Weighted clusters for the SU(4) Heisenberg model on a modulated square lattice, J = (0.5, 0.4, 0.2, 1)

SU(4) spins, each with four colours, sit on an infinite square lattice with a periodic pattern of couplings. Its 2D cell has three sites (A1, A2, B), and B(−1,1) is B shifted by (−1,1) cells. Each cell's six bonds form four symmetry classes:
class 1, J₁ = 0.5: A1–A2 (making dimers)
class 2, J₂ = 0.4: A1–B(−1,1), A2–B(1,0) (making three-site paths)
class 3, J₃ = 0.2: A1–B(0,1), A2–B (making three-site paths)
class 4, J₄ = 1: A1–A2(−1,0) (making dimers)
H = Σ J Pᵢⱼ counts each bond once. Pᵢⱼ swaps two sites' colours. Bound the ground-state energy per site, e.

Bounds are rounded outwards (lower ones down, upper ones up). Unless stated otherwise, gaps and percentages come from the printed numbers.

Let p₁, p₂, p₃, p₄ be the means of ⟨P⟩ over each class. Then e = (1/6)p₁ + (4/15)p₂ + (2/15)p₃ + (1/3)p₄. The contents of Young diagrams with at most four rows show p₁ ≥ −1 on a bond, p₂ ≥ −1 on a bond, p₄ ≥ −1 on a bond and p₁ + p₂ + p₃ + p₄ ≥ −3 on a four-arm star (A1, A2, A2(−1,0), B(0,1), B(−1,1)). Multiplying by 1/30, 2/15, 0.2 and 2/15 and summing gives e ≥ −0.7667.

Any state bounds e from above. These repeat a unit along the given cell vectors, perhaps with commuting or disjoint gates on top, so that interval arithmetic can evaluate them on the infinite lattice.
optimized unit | repeated by | e ≤
three unentangled spins | (1,0) (0,1) | 10⁻⁶
three 8-site clusters | (4,0) (1,−2) | −0.4238
three 8-site clusters joined by nine 2-site gates | (4,0) (1,−2) | −0.4333

For Anderson's cluster bound, spread one cell's total couplings, 0.5 for p₁, 0.8 for p₂, 0.4 for p₃ and 1 for p₄, over the matching terms in a cluster, to make an operator W. Averaged over its symmetry copies, ⟨W⟩ = 3e in the ground state, so e ≥ λ/3 for its lowest eigenvalue λ. The weights can be tuned, and other terms added with weights that cancel over equivalent places, since neither changes that average. These are four of 28 clusters tried with tuned weights, each the best trade-off of bound and simplicity in its size range, except III, picked as a weaker contrast:
I, A1 with its four neighbours and one further site: A1, A2(−1,0), A2, B(−1,1), B(0,1), A1(1,0)
II, A1 with its four neighbours and three further sites: A1, A2(−1,0), A2, B(−1,1), B(0,1), A1(−1,0), A1(1,0), B
III, a class-4 bond with its six neighbours: A1, A2(−1,0), A2, A1(−1,0), B, B(−1,1), B(−1,0), B(0,1)
IV, a class-4 bond with its six neighbours and two further sites: A1, A2(−1,0), A2, A1(−1,0), B, B(−1,1), B(−1,0), B(0,1), A1(1,0), A2(−2,0)

The table has certified lower bounds on e, with the number of free weights in brackets. The gap is from a row's best bound to the best trial state's energy, relative to 0.6583, that state's depth below the infinite-temperature energy 0.225.
cluster | sites | bonds by class | equal weights | tuned weights | added pair terms | added three-site terms | gap | seconds
I | 6 | 1+2+1+2 | −0.6665 | −0.6514 (2) | −0.6506 (4) | −0.6506 (7) | 33% | 0.2
II | 8 | 2+3+3+2 | −0.6691 | −0.5939 (6) | −0.5798 (12) | −0.5749 (32) | 22% | 1
III | 8 | 2+2+4+1 | −0.6280 | −0.6049 (1) | −0.6029 (2) | −0.5952 (4) | 25% | 0.4
IV | 10 | 2+4+4+3 | −0.6234 | −0.5699 (3) | −0.5657 (6) | not run | 20% | 5
On IV, tuned weights close 28% of the gap from −0.6234 and added pair terms 2.2%.

Number the sites of IV from 1 to 10. Each row's terms share its weight evenly.
for | terms | equal weight | mean in a ground state of that W | tuned weight
p₁ | 1–3, 2–4 | 0.5 | −0.747 | 0.5
p₂ | 1–6, 2–5 | 0.4 | −0.559 | 0.69
p₂ | 7–10, 8–9 | 0.4 | −0.980 | 0.11
p₃ | 1–8, 2–7 | 0.2 | −0.475 | 0.3
p₃ | 3–5, 4–6 | 0.2 | −0.096 | 0.1
p₄ | 1–2 | 1/3 | −0.451 | 0.76
p₄ | 3–9, 4–10 | 2/3 | −0.924 | 0.24
Equal weights let p₄ be −0.924 on 3–9 but −0.451 on the equivalent 1–2. Tuning gives these two terms the weights 0.12 and 0.76, and both means become −0.835 in a mixture of the tuned W's lowest states. For the Young diagrams [3,3,2,2], [4,2,2,2], [3,3,3,1], [4,3,2,1], [4,4,1,1], W's lowest levels are −1.7098, −1.7086, −1.7079, −1.6768, −1.6407, and no other sector goes below the least of them. With these rounded weights, interval Cholesky factorization proves W ≥ −1.7099, so e ≥ −0.5700. The table's −0.5699 comes from a separate certificate, with the weights tuned to seven decimals.

That optimum still tells apart operators that the lattice makes equivalent. Added terms equalize the sets (a), (b) and (c) in turn.
set | added terms | mean just before its turn | weight
(a) | P on 1–7, 2–8 | 0.212 | 0.068
(a) | P on 5–9, 6–10 | 0.030 | −0.068
(b) | P on 1–4, 2–3 | 0.049 | −0.051
(b) | P on 1–9, 2–10 | 0.169 | 0.051
(c) | P on 1–5, 2–6 | −0.322 | 0.008
(c) | P on 3–8, 4–7 | −0.544 | −0.008
The seven earlier weights are now 0.5, 0.719, 0.081, 0.29, 0.11, 0.791, 0.209. With this rounding, W ≥ −1.6973, so e ≥ −0.5658, a gain of 0.0042. With unrounded weights, the three steps bring 66%, 25% and 9% of the gain. The table's −0.5657 comes from a separate certificate, with the weights tuned to seven decimals.

The best lower bound is the table's entry for IV with added pair terms, whose certificate isn't printed. So −0.5657 ≤ e ≤ −0.4333, which is 0.4333 to 0.5657 below the unentangled state's 0.
uncertified mean | optimum of cluster IV | best trial state | difference × coefficient in e
p₁ | −0.2749 | −0.1890 | 0.0143
p₂ | −0.7709 | −0.4596 | 0.0830
p₃ | −0.2529 | 0.2123 | 0.0620
p₄ | −0.8417 | −0.9227 | −0.0270
The last column adds up to 0.1323, which differs from cluster IV's gap of 0.1324 owing to rounding.

Retuning cluster II, without added terms, at other values of J₃ gives these bounds, beside its uncertified means:
J₃ | e ≥ | p₁ | p₂ | p₃ | p₄
−0.4 | −0.7852 | −0.57 | −0.78 | 0.80 | −0.80
−0.2 | −0.6840 | −0.56 | −0.83 | 0.71 | −0.83
0 | −0.6001 | −0.56 | −0.88 | 0.51 | −0.82
0.4 | −0.6847 | −0.28 | −0.53 | −0.81 | −0.84
0.6 | −0.7996 | −0.20 | −0.44 | −0.89 | −0.87
1 | −1.0445 | −0.16 | −0.35 | −0.94 | −0.90
Used as a trial state at another J₃, the original ground state has energy e + ((2/3)p₃)(J₃ − 0.2), which can't be below that row's bound. Since e ≤ −0.4333, J₃ = −0.4 gives p₃ ≤ (−0.7852 + 0.4333)/(−0.4) ≤ 0.880.